Order of two Bloch levels at X in a tetragonal lattice with space group P4₂

A particle in the infinite continuum has H = −∇² + V, with

V = 0.5 C₁ + 0.8 C₂ + C₃ − 0.8 C₄
C₁ = cos x + cos y
C₂ = cos x cos z − cos y cos z
C₃ = sin x sin y cos z
C₄ = sin 2z

The coordinates are the phases bᵢ·r of the cell's reciprocal basis, so ∇² = ∂x² + ∂y² + 0.75∂z², with energies in units of ħ²b₁²/2m. Reciprocal vectors G = (h, j, l) have integer entries, and |G|² = h² + j² + 0.75l².

At Bloch vector k = (1/2, 0, 0), sector A is even under (x, y, z) → (−x, −y, z). Sector B is odd under (−x, −y, z). Bound their lowest levels, E_A and E_B, and Δ = E_B − E_A.

Bounds are rounded outwards (lower ones down, upper ones up), and each term in a sum's upper bound is rounded up. Percentages, and bounds on Δ for this V, come from the printed numbers.

Term by term V ≥ −(0.5×2 + 0.8×2 + 1×1 + 0.8×1) = −4.4, and subdividing the cell proves V ≥ v = −2.21.

Sector A has symmetrized waves of kinetic energy 0.25, 1, 1, …, of which eleven are needed.

function | kinetic energy t | mean square
f₁ = cos(x/2) | 0.25 | 1/2
f₂ = cos(x/2) cos z | 1 | 1/4
f₃ = cos(x/2 + y) | 1.25 | 1/2
f₄ = cos(x/2 − y) | 1.25 | 1/2
f₅ = cos(x/2 + y) cos z | 2 | 1/4
f₆ = cos(x/2 − y) cos z | 2 | 1/4
f₇ = cos(3x/2) | 2.25 | 1/2
f₈ = cos(3x/2) cos z | 3 | 1/4
f₉ = cos(x/2) sin 2z | 3.25 | 1/4
f₁₀ = cos(3x/2 + y) cos z | 4 | 1/4
f₁₁ = cos(3x/2 − y) cos z | 4 | 1/4

C₁f₁ = (1/2) f₁ + (1/2) f₃ + (1/2) f₄ + (1/2) f₇
C₂f₁ = (1/2) f₂ − (1/2) f₅ − (1/2) f₆ + (1/2) f₈
C₃f₁ = −(1/4) f₅ + (1/4) f₆ − (1/4) f₁₀ + (1/4) f₁₁
C₄f₁ = f₉
Vf₁ = 0.25 f₁ + 0.4 f₂ + 0.25 f₃ + 0.25 f₄ − 0.65 f₅ − 0.15 f₆ + 0.25 f₇ + 0.4 f₈ − 0.8 f₉ − 0.25 f₁₀ + 0.25 f₁₁

So f₁ has energy θ = 0.25 + 0.25 = 0.5, and squared couplings (after normalization) w₂ = 0.4²/2 = 0.08, w₃ = 0.25² = 0.0625, w₄ = 0.25² = 0.0625, w₅ = 0.65²/2 = 0.21125, w₆ = 0.15²/2 = 0.01125, w₇ = 0.25² = 0.0625, w₈ = 0.4²/2 = 0.08, w₉ = 0.8²/2 = 0.32, w₁₀ = 0.25²/2 = 0.03125 and w₁₁ = 0.25²/2 = 0.03125. W = V − v is nonnegative with mean 2.46 in f₁, so Cauchy–Schwarz gives W ≥ |Wf₁⟩⟨Wf₁|/⟨f₁, Wf₁⟩ (Aronszajn). This rank-one term lifts the lowest level of −∇² + v from −1.96 to at least E, for any E between that and the next level, −1.21, at which Σ w/(t + v − E) ≤ 2.46²/(E + 1.96) − 2.46. At E = −1.23 the left side is 0.08/0.02 + 0.125/0.27 + 0.2225/1.02 + 0.0625/1.27 + 0.08/2.02 + 0.32/2.27 + 0.0625/3.02 ≤ 4.000 + 0.463 + 0.219 + 0.050 + 0.040 + 0.141 + 0.021 = 4.934 and the right is at least 5.829, so E_A ≥ −1.23. V averages 0 in f₅, so f₁ + u f₅ has energy (0.5 − 0.65 u + u²)/(1 + 0.5 u²), and u = 0.4 gives E_A ≤ 0.38.

Sector B starts at t = 0.25, 1, 1, …, of which eleven are needed.

function | t | mean square
g₁ = sin(x/2) | 0.25 | 1/2
g₂ = sin(x/2) cos z | 1 | 1/4
g₃ = sin(x/2 + y) | 1.25 | 1/2
g₄ = sin(x/2 − y) | 1.25 | 1/2
g₅ = sin(x/2 + y) cos z | 2 | 1/4
g₆ = sin(x/2 − y) cos z | 2 | 1/4
g₇ = sin(3x/2) | 2.25 | 1/2
g₈ = sin(3x/2) cos z | 3 | 1/4
g₉ = sin(x/2) sin 2z | 3.25 | 1/4
g₁₀ = sin(3x/2 + y) cos z | 4 | 1/4
g₁₁ = sin(3x/2 − y) cos z | 4 | 1/4

C₁g₁ = −(1/2) g₁ + (1/2) g₃ + (1/2) g₄ + (1/2) g₇
C₂g₁ = −(1/2) g₂ − (1/2) g₅ − (1/2) g₆ + (1/2) g₈
C₃g₁ = (1/4) g₅ − (1/4) g₆ − (1/4) g₁₀ + (1/4) g₁₁
C₄g₁ = g₉
Vg₁ = −0.25 g₁ − 0.4 g₂ + 0.25 g₃ + 0.25 g₄ − 0.15 g₅ − 0.65 g₆ + 0.25 g₇ + 0.4 g₈ − 0.8 g₉ − 0.25 g₁₀ + 0.25 g₁₁

Here θ = 0.25 − 0.25 = 0, and w₂ = 0.4²/2 = 0.08, w₃ = 0.25² = 0.0625, w₄ = 0.25² = 0.0625, w₅ = 0.15²/2 = 0.01125, w₆ = 0.65²/2 = 0.21125, w₇ = 0.25² = 0.0625, w₈ = 0.4²/2 = 0.08, w₉ = 0.8²/2 = 0.32, w₁₀ = 0.25²/2 = 0.03125 and w₁₁ = 0.25²/2 = 0.03125. Now W has mean 1.96, and E = −1.25 lies between −1.96 and −1.21. The sum is 0.08/0.04 + 0.125/0.29 + 0.2225/1.04 + 0.0625/1.29 + 0.08/2.04 + 0.32/2.29 + 0.0625/3.04 ≤ 2.000 + 0.432 + 0.214 + 0.049 + 0.040 + 0.140 + 0.021 = 2.896, against 1.96²/0.71 − 1.96 ≥ 3.45, so E_B ≥ −1.25. V averages 0 in g₆, so g₁ + u g₆ has energy (−0.65 u + u²)/(1 + 0.5 u²), and u = 0.31 gives E_B ≤ −0.10.

So far −1.63 ≤ Δ ≤ 1.13, which leaves the order open. Now let P project on a sector's n functions of least kinetic energy, listed above or not. Ritz's upper bound ignores the rest. Schur's lower bound keeps the couplings to them, but lowers V to −2.21 among them. Aronszajn's lowers W = V + 2.21 ≥ 0 to WP(PWP)⁻¹PW, and also bounds the second level, which Temple's inequality needs.

sector | n | Ritz (upper) | Schur | Aronszajn | Temple | (upper − best lower)/splitting | time
A | 1 | 0.50 | −1.30 | −1.23 | no bound | 678% | 4 ms
A | 3 | 0.39 | −1.21 | −1.03 | no bound | 556% | 5 ms
A | 9 | 0.02 | −0.37 | −0.29 | no bound | 121% | 5 ms
A | 20 | −0.089 | −0.198 | −0.177 | −0.687 | 34% | 7 ms
A | 47 | −0.1412 | −0.1509 | −0.1501 | −0.2435 | 3.5% | 12 ms
A | 106 | −0.14810 | −0.14841 | −0.14840 | −0.15423 | 0.12% | 34 ms
A | 239 | −0.1483589 | −0.1483604 | −0.1483604 | −0.1484118 | 0.00059% | 0.1 s
B | 1 | 0.00 | −1.35 | −1.25 | no bound | 490% | 4 ms
B | 3 | −0.11 | −1.21 | −1.03 | no bound | 360% | 4 ms
B | 9 | −0.20 | −0.65 | −0.56 | −6.00 | 141% | 5 ms
B | 20 | −0.385 | −0.415 | −0.412 | −0.694 | 11% | 6 ms
B | 47 | −0.3996 | −0.4048 | −0.4045 | −0.4845 | 1.9% | 16 ms
B | 106 | −0.403543 | −0.403643 | −0.403639 | −0.406518 | 0.038% | 34 ms
B | 239 | −0.4036271 | −0.4036282 | −0.4036282 | −0.4036816 | 0.00043% | 0.1 s

Hence −0.2552693 ≤ Δ ≤ −0.2552667, and B is lower. Among all the levels at this k (uncertified), E_A is band 2 and E_B is band 1.

First-order perturbation theory gives Δ = −0.5. Second order gives 0.5 − 0.08/0.75 − 0.125/1 − 0.2225/1.75 − 0.0625/2 − 0.08/2.75 − 0.32/3 − 0.0625/3.75 ≈ −0.0425 for A, which is provably too high, by about 41% of |Δ|. For B it gives 0 − 0.08/0.75 − 0.125/1 − 0.2225/1.75 − 0.0625/2 − 0.08/2.75 − 0.32/3 − 0.0625/3.75 ≈ −0.5425, which is provably too low, by about 54% of |Δ|.

With λV in place of V, second order predicts Δ ≈ −0.5 λ.

λ | predicted | certified Δ
−1 | 0.500 | [0.255, 0.256]
0.25 | −0.125 | [−0.120, −0.119]
0.5 | −0.250 | [−0.207, −0.206]
1 | −0.500 | [−0.256, −0.255]
2 | −1.00 | [−0.193, −0.192]
4 | −2.00 | [−0.112, −0.109]